Bounds on the spin states of a dimer of σ-, π- and δ-bonded ions with four electrons

The cluster has eight orbitals and four electrons, with model parameters in eV:
- ion A: orbitals σ, π, π′ and δ at ε = 0, with π, π′ and δ raised by 0.5; U = 3, J = 0.7
- ion B: orbitals σ, π, π′ and δ at ε = −2, with π, π′ and δ raised by 0.5; U = 3, J = 0.7
Each atom has Σ εᵢnᵢ + U Σ nᵢ↑nᵢ↓, plus Kanamori's (U − 5J/2)nᵢnⱼ − 2J Sᵢ·Sⱼ + J(c†ᵢ↑c†ᵢ↓cⱼ↓cⱼ↑ + h.c.) for each pair of its orbitals. The hopping −t Σσ (c†ᵢσ cⱼσ + h.c.) has t = 0.8 for A(σ)–B(σ); t = 0.4 for A(π)–B(π) and A(π′)–B(π′); t = 0.1 for A(δ)–B(δ).

E(S) is this finite model's lowest energy with total spin S, measured from −2.3 eV, the rounded minimum without hopping. Which spin is lowest, and how much of the Hilbert space does a proof need?

Bounds are rounded outwards (lower ones down, upper ones up, after a tiny safety margin that can shift even round values). Unless stated otherwise, differences and percentages come from the printed numbers.

Write n(s) for an atom with n electrons and spin s. The atomic multiplets used below are
- A: 0(0) at 0; 1(1/2) at 0 and 0.5; 2(1) at 1.4 and 1.9; 2(0) at 2.494 and 2.8; 3(3/2) at 3.7
- B: 1(1/2) at −1.5; 2(1) at −2.6 and −2.1; 2(0) at −1.2; 3(3/2) at −2.3 and −1.8; 3(1/2) at −0.455 and −0.2; 4(2) at −1.1; 4(1) at 1.540

Sort the states of spin S into classes by the multiplet on each atom. If a state's parts have lengths xₖ, then ⟨H⟩ ≥ Σ fₖxₖ² − 2Σ τₖₗxₖxₗ, where fₖ is class k's atomic energy and τₖₗ, for l < k, is the norm of the hopping between two classes. So this comparison matrix's lowest eigenvalue bounds E(S) from below. H also conserves the parity of the electron count in each of {A(σ), B(σ)}, {A(π), B(π)}, {A(π′), B(π′)} and {A(δ), B(δ)}, so each parity sector can have its own matrix, and E(S) is at least the least of their bounds. Numerically a lowest state lies in (even, odd, odd, even) for S = 1 and (odd, odd, odd, odd) for S = 2. There the matrix has 26 classes for S = 1 and eight classes for S = 2, of which the table lists the main ones.

class | A B | f | τ to earlier rows, S = 1 | τ to earlier rows, S = 2 | x² at the bound, S = 1 | true weight
1 | 1(1/2) 3(3/2) | 0 | – | no such state | 0.682 | 0.737
2 | 1(1/2) 3(3/2) | −1.8 + 2.3 = 0.5 | no such state | – | – | –
3 | 1(1/2) 3(3/2) | 0.5 − 2.3 + 2.3 = 0.5 | no such state | – | – | –
4 | 2(1) 2(1) | 1.1 | 0.327 to 1 | no such state | 0.095 | 0.079
5 | 0(0) 4(2) | 1.2 | no such state | 0.800 to 2, 0.574 to 3 | – | –
6 | 2(1) 2(1) | 1.4 − 2.1 + 2.3 = 1.6 | no such state | 0.574 to 2, 0.800 to 3 | – | –
7 | 2(1) 2(1) | 1.9 − 2.6 + 2.3 = 1.6 | no such state | 0.618 to 3 | – | –
8 | 1(1/2) 3(1/2) | 2.1 | 0.400 to 4 | no such state | 0.033 | 0.017
9 | 1(1/2) 3(1/2) | 2.345 | 0.727 to 4 | no such state | 0.027 | 0.021
10 | 2(0) 2(1) | 2.5 | 0.462 to 1, 0.283 to 8, 0.514 to 9 | no such state | 0.033 | 0.026
11 | 2(1) 2(0) | 2.5 | 0.490 to 8, 0.514 to 9 | no such state | 0.006 | 0.004
12 | 2(0) 2(1) | 2.694 | 0.853 to 1, 0.603 to 8, 0.0371 to 9 | no such state | 0.064 | 0.063
13 | 0(0) 4(1) | 3.84 | 0.821 to 1, 0.581 to 8, 0.533 to 9 | no such state | 0.037 | 0.036
14 | 3(3/2) 1(1/2) | 4.5 | no such state | 0.618 to 6, 0.800 to 7 | – | –
the rest | … | … | … | … | 0.023 | 0.017

With their entries unrounded, the whole matrices' lowest eigenvalues are at least −0.737 and −0.597. Next, keep all states below a cut in f. Alone they give an upper bound. Keeping their coupling to the rest, whose own block is replaced by floors from its comparison matrix, gives a lower bound. For S = 1 the cuts keep 13, 131, 280 and 363 of 378 states. The last row is a verified diagonalization, and the others took 0.9 s in all.

method | E(1) | E(2)
classes by charge alone | ≥ −1.391 | ≥ −1.069
classes by multiplet | ≥ −0.758 | ≥ −0.597
classes by multiplet and parity | ≥ −0.737 | ≥ −0.597
cut at 1 eV | [−0.737, 0.001] | [−0.597, 0.001]
cut at 3 eV | [−0.737, −0.419] | [−0.590, −0.559]
cut at 6 eV | [−0.680, −0.627] | [−0.587, −0.586]
cut at 10 eV | [−0.680, −0.679] | [−0.587, −0.586]
all states | [−0.6797, −0.6796] | [−0.5868, −0.5867]

For S = 1 the multiplet bound in the sector shown misses the last row's upper end by 0.0574 eV, or 8.4% of |E(1)|, which measures the gain from hopping. Making the true state's couplings between classes all negative accounts for 49% of the unrounded slack; that part is interference around loops of classes. The ground state is a triplet, as the same diagonalization puts the spins not shown at or above 0.16 eV, and the quintet is 92.8 to 93.0 meV higher. Given its upper bound, the rows down to classes by multiplet already exclude the other spin shown.

With every hopping scaled, the bound by multiplet and parity and a numerical eigenvector give these brackets.

factor | E(1) | E(2) | width/|E(1)|
0.25 | [−0.04290, −0.04260] | [−0.01797, −0.01796] | 0.70%
0.5 | [−0.1755, −0.1709] | [−0.06958, −0.06957] | 2.7%
1.5 | [−1.634, −1.461] | [−1.344, −1.323] | 12%
2 | [−2.712, −2.404] | [−2.119, −2.084] | 13%